# Second-order perturbation theory made rigorous with dressed annihilators: 4 electrons in 3 orbitals of carbonyl ylide with the three bonds at C3 each 24° out of plane

Carbonyl ylide (C₂H₄O, SMILES C=[O+][CH2-], with its heavy atoms numbered from the left), with the three bonds at C3 each 24° out of plane. Bond lengths in Å: C1–O 1.29; C3–H7 1.07. We keep 4 electrons in 3 localized RHF/cc-pVDZ orbitals, and freeze the other 20. Filled in the mean field: 1 = σ(C3–H7), 2 = π(C1–O). Empty: 3 = σ*(C3–H7).

H = Σ h_pq E_pq + ½ Σ (pq|rs) (E_pq E_rs − δ_qr E_ps), where E_pq = a†_p↑ a_q↑ + a†_p↓ a_q↓. It is defined by these rounded integrals, in millihartree, with h_pq = h_qp and (pq|rs) = (qp|rs) = (rs|pq). Any others are zero.
h11 = −1880, h22 = −1756, h33 = −985, h12 = −69, h13 = −70, h23 = −5
(11|11) = 687, (11|22) = 277, (11|33) = 631, (22|22) = 585, (22|33) = 274, (33|33) = 632
(12|12) = 4, (13|13) = 150, (23|23) = 2
(11|12) = 23, (11|13) = −2, (11|23) = 7, (22|12) = 3, (22|13) = 37, (22|23) = −6, (33|12) = 21, (33|13) = −1, (33|23) = 9
(12|13) = 3, (12|23) = 2, (13|23) = 5

Proved bounds are rounded outwards, and the gaps between them come from the printed numbers. Means, estimates and other approximate numbers below are rounded one at a time, so a list of them can miss its exact total in the last digit, and one that shows as zero may just be small.

The aim is to bound the lowest energy E of 4 electrons from below. The plan, which follows Hastings, is to square operators that annihilate the ground state to first order in the repulsion. Write E12 for E_pq with p = 1 and q = 2, n1 = E11, T12 = E12 + E21, a1 = a_1↑ and |A|² = A†A.

## Normal order about the mean field

The mean-field determinant Φ = |220⟩ has the energy −4900, which is worked out below. Let i and j run over its filled orbitals and a and b over its empty ones, and count holes and excited electrons by x1 = 2 − n1, x2 = 2 − n2 and x3 = n3. Then
H = −4900 + F + V + V† + W,
where V = ½ Σ (ia|jb) E_ai E_bj excites two electrons:
V = 75 E31² + 5 E31E32 + E32²
W is the rest of the repulsion, written with operators X_pq (p ≤ q) that give zero on Φ: the de-excitations E_ia, the T_ij and T_ab, and δn_p, which is n_p less its value in Φ. It is Σ (pq|rs) X_pq† X_rs, with a factor ½ on each term in which neither X is a de-excitation. That leaves a one-electron operator F. It is the Fock operator, measured from Φ,
643 x1 + 621 x2 + 673 x3 − 43 T12
less the self-repulsion that W gives to a single hole or excited electron, which is ½ Σ_k (ik|kj) or ½ Σ_c (ac|cb), summed over the orbitals on its own side:
F = 297.5 x1 + 326.5 x2 + 357 x3 − 30 T12

## A trial state

H is small enough to diagonalize numerically, so we use the ground state and its energy to choose a short trial state, allowing up to seven configurations and 26 determinants in all. For an upper bound, mix these configurations, where |220⟩ means a†_1↑ a†_1↓ a†_2↑ a†_2↓ acting on the vacuum, and so on:
φ1 = |220⟩
φ2 = |022⟩
The determinant |220⟩ has the energy −2·1880 − 2·1756 + 687 + 585 + 4·277 − 2·4 = −4900. By the Slater–Condon rules, the lower triangle of ⟨φi|H + 4900|φj⟩ is
φ1: 0
φ2: 150, 1727
Take ψ = 50 φ1 − 4 φ2. Then ⟨ψ|H + 4900|ψ⟩ = −32368 and ⟨ψ|ψ⟩ = 2516, so E ≤ −4900 − 32368/2516 ≤ −4912.8.

For comparison, second-order perturbation theory lowers the energy by Σ (ia|jb)(2 (ia|jb) − (ib|ja))/(ε_a + ε_b − ε_i − ε_j). With the diagonal of the Fock matrix as ε, and one term for each set of orbitals, that is 22500/2632 + 50/2610 + 4/2588 ≈ 8.6. It is an estimate, and not a bound in either direction.

## Dropping the rest of the repulsion

W gives zero on Φ, so dropping it costs nothing at first order. But it has to be nonnegative, and the factor ½, or the rounding of the integrals, can spoil that. Add a little of some |X|², and pay for that out of F, using |E_ia|² ≤ x_i + x_a, δn_p² ≤ 2 x_p, and T_pq² ≤ 2 x_p + 2 x_q for two filled or two empty orbitals. Where W has some to spare, it can give to F instead, because an integer q has q² ≥ ±q. We tune these amounts numerically for the best bound, together with the weights of the squares in the next section.

Since the δn add up to zero, δn3 can be eliminated, and an exact Cholesky factorization of the coefficients then shows that
W + T12² + 3|E23|² − 21 δn1² − 2 δn3² ≥ 0.
The terms after W are at most −19 x1 + 5 x2 + x3, which comes out of F.

## Dressing the annihilators

To first order the ground state is (1 − ½ Σ t_iajb E_ai E_bj) Φ, for some amplitudes t. To that order it is annihilated by a_a + θ_a and by a_i† + θ_i, where
θ_a = Σ t_iajb a_i E_bj (summed over i, j, b) and θ_i = −Σ t_iajb a_a† E_bj (summed over a, j, b).
Square each of these with a weight w_p, and add its partner w_p |θ_p†|², and the same for spin down. The squares contain w_p x_p, which comes out of F. Their cross terms add up to exactly V + V† if
t_iajb = (ia|jb)/(w_i + w_a + w_j + w_b).
What remains is the anticommutator w_p (θ†θ + θθ†), in which the partner has cancelled the terms with six fermion operators. To bound it, expand θ = Σ c_m m, where each m is a different product of three operators that create holes or excited electrons. Each m†m + mm† is at most 1. If m and m′ have no factor in common, m† anticommutes with m′. If they share one or two factors, their cross terms are at most ½ |c c′| or |c c′| times the number of holes and excited electrons in the spin orbitals that they don't share.

The constants add up to the second-order formula with w_a in place of ε_a and −w_i in place of ε_i, so the weights should be as large as F allows. Its coefficients of x, after paying for W, are (316.5, 321.5, 356). There are as many holes as excited electrons, so a chemical potential can move any amount from one side to the other. Only the sums w_i + w_a matter, and the tightest limit is about w1 + w3 ≤ 672.5. It can be worth exceeding a limit, but then the leftover one-electron operator goes negative, and that is paid for below. To avoid that, some must also be kept back for the cross terms, and a term b T_pq between two filled or two empty orbitals needs the amounts kept back from them to have a product of about b² or more. We alternate between tuning and adjusting what is kept back for the cross terms, and stop after three adjustments. Tuning the weights numerically, together with the changes to W, gives
w1 = 430, w2 = 236, w3 = 236
The second-order formula then gives 22500/1332 + 50/1138 + 4/944 ≈ 16.9.
With Σ for the sum over the two spins, and rounding up,
θ1 = −(150/1332) a3†E31 − (5/1138) a3†E32
430 Σ (θ1†θ1 + θ1θ1†) ≤ 11 + 0.3 x1 + 0.3 x2
θ2 = −(5/1138) a3†E31 − (2/944) a3†E32
236 Σ (θ2†θ2 + θ2θ2†) ≤ 0.1 + 0.1 x1 + 0.1 x2
θ3 = (150/1332) a1E31 + (5/1138) a1E32 + (5/1138) a2E31 + (2/944) a2E32
236 Σ (θ3†θ3 + θ3θ3†) ≤ 6.1 + 0.3 x1 + 0.3 x2

Subtracting all this leaves the one-electron operator
−114.2 x1 + 84.8 x2 + 120 x3 − 30 T12
It is zero in Φ. Filling the lowest eigenvectors of its matrix, with their eigenvalues bounded in exact arithmetic, shows that it is never below 0. Hence
E ≥ −4900 − 11 − 0.1 − 6.1 = −4917.2

The lower bound is at most 4.4 below the upper bound. Evaluating each nonnegative part in ψ shows where that slack lies.

| part | slack |
| --- | --- |
| the squares of the dressed operators | 1.5 |
| their partners | 0.1 |
| the bounds on the anticommutators | 0.3 |
| the dropped W, and the bounds on the terms added to it | 2.4 |
| the leftover one-electron operator | 0.1 |

## Dressing the de-excitations too

The squares would vanish on the ground state, to first order, if their amplitudes were right. But moving the pair from 1 to 3 has t ≈ 0.11, against 0.080 in ψ, because its denominator is too small. The dropped W contains (ia|ia) |E_ia|², which repels the state in which both electrons have moved from i to a. So keep a part k |E_ia|² back from W, and dress it as well. Between the occupations (2, 0) and (0, 2) of i and a, |E_ia|² + t (E_ai² + E_ia²) + 2t² is at least the square 2 (t, 1)ᵀ(t, 1), and elsewhere it is nonnegative. That adds 2k to the denominator D = 2 w_i + 2 w_a of this one amplitude. If all of K = (ia|ia) could be kept, the gain would be K²/D − K²/(D + 2K).

| i → a | K | D | estimated gain |
| --- | --- | --- | --- |
| 1 → 3 | 150 | 1332 | 3.1 |
| 2 → 3 | 2 | 944 | 0.0 |

But the more is kept, the more it costs to keep the rest of W nonnegative. In this step we consider only the de-excitations whose estimated gains are over 8% of the largest, and at most the first four of those. Try it for 1 → 3. Tuning everything again gives k = 134 for 1 → 3.

Since the δn add up to zero, δn3 can be eliminated, and an exact Cholesky factorization of the coefficients then shows that
W − 134|E13|² + δn2² + T12² + 4|E23|² − 22 δn1² − 3 δn3² ≥ 0.
Apart from those kept back, the terms after W are at most −20 x1 + 8 x2 + x3, which comes out of F.

The weights from the same tuning are
w1 = 415, w2 = 252, w3 = 252
for which the second-order formula gives 22500/1602 + 50/1171 + 4/1008 ≈ 14.1.
With the new denominators in the θ,
415 Σ (θ1†θ1 + θ1θ1†) ≤ 7.3 + 0.2 x1 + 0.2 x2
252 Σ (θ2†θ2 + θ2θ2†) ≤ 0.1 + 0.1 x1 + 0.1 x2
252 Σ (θ3†θ3 + θ3θ3†) ≤ 4.5 + 0.3 x1 + 0.3 x2
134 (|E13|² + (150/1602)(E31² + E13²)) ≥ −2.4

Subtracting all this leaves the one-electron operator
−98.1 x1 + 65.9 x2 + 104 x3 − 30 T12
It is zero in Φ. Filling the lowest eigenvectors of its matrix, with their eigenvalues bounded in exact arithmetic, shows that it is never below 0. Hence
E ≥ −4900 − 7.3 − 0.1 − 4.5 − 2.4 = −4914.3

The lower bound is at most 1.5 below the upper bound. Evaluating each nonnegative part in ψ shows where that slack lies.

| part | slack |
| --- | --- |
| the squares of the dressed operators | 0.3 |
| their partners | 0.1 |
| the bounds on the anticommutators | 0.2 |
| the dressed E13 | 0.1 |
| the dropped W, and the bounds on the terms added to it | 0.7 |
| the leftover one-electron operator | 0.1 |

## Result

So −4914.3 ≤ E ≤ −4912.8 is proved for this Hamiltonian. The window is 1.5 millihartree wide, against the 12.8 by which the upper bound lies below the mean-field determinant. Diagonalizing in floating point gives E ≈ −4912.9, which isn't part of the proof.

# The same method for 4 electrons in 3 orbitals of carbonyl ylide with the three bonds at C3 each 40° out of plane

Carbonyl ylide (C₂H₄O, SMILES C=[O+][CH2-], with its heavy atoms numbered from the left), with the three bonds at C3 each 40° out of plane. Bond lengths in Å: C1–O 1.29; C3–H7 1.07. We keep 4 electrons in 3 localized RHF/cc-pVDZ orbitals, and freeze the other 20. Filled in the mean field: 1 = σ(C3–H7), 2 = π(C1–O). Empty: 3 = σ*(C3–H7).

H = Σ h_pq E_pq + ½ Σ (pq|rs) (E_pq E_rs − δ_qr E_ps), where E_pq = a†_p↑ a_q↑ + a†_p↓ a_q↓. It is defined by these rounded integrals, in millihartree, with h_pq = h_qp and (pq|rs) = (qp|rs) = (rs|pq). Any others are zero.
h11 = −1858, h22 = −1817, h33 = −1007, h12 = −121, h13 = −22, h23 = −4
(11|11) = 657, (11|22) = 303, (11|33) = 613, (22|22) = 588, (22|33) = 292, (33|33) = 622
(12|12) = 9, (13|13) = 149, (23|23) = 2
(11|12) = 39, (11|13) = −14, (22|13) = 18, (22|23) = 2, (33|12) = 37, (33|13) = −6, (33|23) = 2
(12|13) = −2, (12|23) = 1, (13|23) = 12

The aim is to bound the lowest energy E of 4 electrons from below.

## Normal order about the mean field

The mean-field determinant Φ = |220⟩ has the energy −4911, which is worked out below. Let i and j run over its filled orbitals and a and b over its empty ones, and count holes and excited electrons by x1 = 2 − n1, x2 = 2 − n2 and x3 = n3. Then
H = −4911 + F + V + V† + W,
where V = ½ Σ (ia|jb) E_ai E_bj excites two electrons:
V = 74.5 E31² + 12 E31E32 + E32²
W is the rest of the repulsion, written with operators X_pq (p ≤ q) that give zero on Φ: the de-excitations E_ia, the T_ij and T_ab, and δn_p, which is n_p less its value in Φ. That leaves a one-electron operator F. It is the Fock operator, measured from Φ,
604 x1 + 632 x2 + 652 x3 − 82 T12 − T13
less the self-repulsion that W gives to a single hole or excited electron, which is ½ Σ_k (ik|kj) or ½ Σ_c (ac|cb), summed over the orbitals on its own side:
F = 271 x1 + 333.5 x2 + 341 x3 − 62.5 T12 − T13

## A trial state

H is small enough to diagonalize numerically, so we use the ground state and its energy to choose a short trial state, allowing up to seven configurations and 26 determinants in all. For an upper bound, mix these configurations, where |220⟩ means a†_1↑ a†_1↓ a†_2↑ a†_2↓ acting on the vacuum, and so on:
φ1 = |220⟩
φ2 = |022⟩
The determinant |220⟩ has the energy −2·1858 − 2·1817 + 657 + 588 + 4·303 − 2·9 = −4911. By the Slater–Condon rules, the lower triangle of ⟨φi|H + 4911|φj⟩ is
φ1: 0
φ2: 149, 1637
Take ψ = 100 φ1 − 9 φ2. Then ⟨ψ|H + 4911|ψ⟩ = −135603 and ⟨ψ|ψ⟩ = 10081, so E ≤ −4911 − 135603/10081 ≤ −4924.4.

For comparison, second-order perturbation theory lowers the energy by Σ (ia|jb)(2 (ia|jb) − (ib|ja))/(ε_a + ε_b − ε_i − ε_j). With the diagonal of the Fock matrix as ε, and one term for each set of orbitals, that is 22201/2512 + 288/2540 + 4/2568 ≈ 9.0.

## Dropping the rest of the repulsion

W gives zero on Φ, so dropping it costs nothing at first order. But it has to be nonnegative, and the factor ½, or the rounding of the integrals, can spoil that. Here W is nonnegative already, but we can still trade terms between it and F. We may add a little of some |X|², and pay for that out of F, using |E_ia|² ≤ x_i + x_a, δn_p² ≤ 2 x_p, and T_pq² ≤ 2 x_p + 2 x_q for two filled or two empty orbitals. Where W has some to spare, it can give to F instead, because an integer q has q² ≥ ±q.

Since the δn add up to zero, δn3 can be eliminated, and an exact Cholesky factorization of the coefficients then shows that
W + δn2² + |E23|² − 2 δn1² − 21 δn3² ≥ 0.
The terms after W are at most −2 x1 + 3 x2 − 20 x3, which comes out of F.

## Dressing the annihilators

The constants add up to the second-order formula with w_a in place of ε_a and −w_i in place of ε_i, so the weights should be as large as F allows. Its coefficients of x, after paying for W, are (273, 330.5, 361). Only the sums w_i + w_a matter, and the tightest limit is about w1 + w3 ≤ 634. It can be worth exceeding a limit, but then the leftover one-electron operator goes negative, and that is paid for below. Tuning the weights numerically, together with the changes to W, gives
w1 = 453, w2 = 160, w3 = 160
The second-order formula then gives 22201/1226 + 288/933 + 4/640 ≈ 18.4.
With Σ for the sum over the two spins, and rounding up,
θ1 = −(149/1226) a3†E31 − (12/933) a3†E32
453 Σ (θ1†θ1 + θ1θ1†) ≤ 13.6 + 0.8 x1 + 0.8 x2
θ2 = −(12/933) a3†E31 − (2/640) a3†E32
160 Σ (θ2†θ2 + θ2θ2†) ≤ 0.1 + 0.1 x1 + 0.1 x2
θ3 = (149/1226) a1E31 + (12/933) a1E32 + (12/933) a2E31 + (2/640) a2E32
160 Σ (θ3†θ3 + θ3θ3†) ≤ 4.9 + 0.7 x1 + 0.7 x2

Subtracting all this leaves the one-electron operator
−181.6 x1 + 168.9 x2 + 201 x3 − 62.5 T12 − T13
It is zero in Φ. Filling the lowest eigenvectors of its matrix, with their eigenvalues bounded in exact arithmetic, shows that it is never below −0.3. Hence
E ≥ −4911 − 13.6 − 0.1 − 4.9 − 0.3 = −4929.9

The lower bound is at most 5.5 below the upper bound.

| part | slack |
| --- | --- |
| the squares of the dressed operators | 1.5 |
| their partners | 0.1 |
| the bounds on the anticommutators | 0.2 |
| the dropped W, and the bounds on the terms added to it | 3.0 |
| the leftover one-electron operator | 0.6 |
| rounding of the total and of the rows above | 0.1 |

## Dressing the de-excitations too

The squares would vanish on the ground state, to first order, if their amplitudes were right. But moving the pair from 1 to 3 has t ≈ 0.12, against 0.090 in ψ, because its denominator is too small. So keep a part k |E_ia|² back from W, and dress it as well.

| i → a | K | D | estimated gain |
| --- | --- | --- | --- |
| 1 → 3 | 149 | 1226 | 3.5 |
| 2 → 3 | 2 | 640 | 0.0 |

Try it for 1 → 3. Tuning everything again gives k = 126 for 1 → 3.

Since the δn add up to zero, δn3 can be eliminated, and an exact Cholesky factorization of the coefficients then shows that
W − 126|E13|² + 8|E23|² − 21 δn3² ≥ 0.
Apart from those kept back, the terms after W are at most 8 x2 − 13 x3, which comes out of F.

The weights from the same tuning are
w1 = 420, w2 = 181, w3 = 181
for which the second-order formula gives 22201/1454 + 288/963 + 4/724 ≈ 15.6.
With the new denominators in the θ,
420 Σ (θ1†θ1 + θ1θ1†) ≤ 9 + 0.6 x1 + 0.6 x2
181 Σ (θ2†θ2 + θ2θ2†) ≤ 0.1 + 0.1 x1 + 0.1 x2
181 Σ (θ3†θ3 + θ3θ3†) ≤ 4 + 0.6 x1 + 0.6 x2
126 (|E13|² + (149/1454)(E31² + E13²)) ≥ −2.7

Subtracting all this leaves the one-electron operator
−150.3 x1 + 143.2 x2 + 173 x3 − 62.5 T12 − T13
It is zero in Φ. Filling the lowest eigenvectors of its matrix, with their eigenvalues bounded in exact arithmetic, shows that it is never below −0.2. Hence
E ≥ −4911 − 9 − 0.1 − 4 − 2.7 − 0.2 = −4927

The lower bound is at most 2.6 below the upper bound.

| part | slack |
| --- | --- |
| the squares of the dressed operators | 0.5 |
| their partners | 0.1 |
| the bounds on the anticommutators | 0.2 |
| the dressed E13 | 0.1 |
| the dropped W, and the bounds on the terms added to it | 1.1 |
| the leftover one-electron operator | 0.6 |

## Result

So −4927.0 ≤ E ≤ −4924.4 is proved for this Hamiltonian. The window is 2.6 millihartree wide, against the 13.4 by which the upper bound lies below the mean-field determinant. Diagonalizing in floating point gives E ≈ −4924.5, which isn't part of the proof.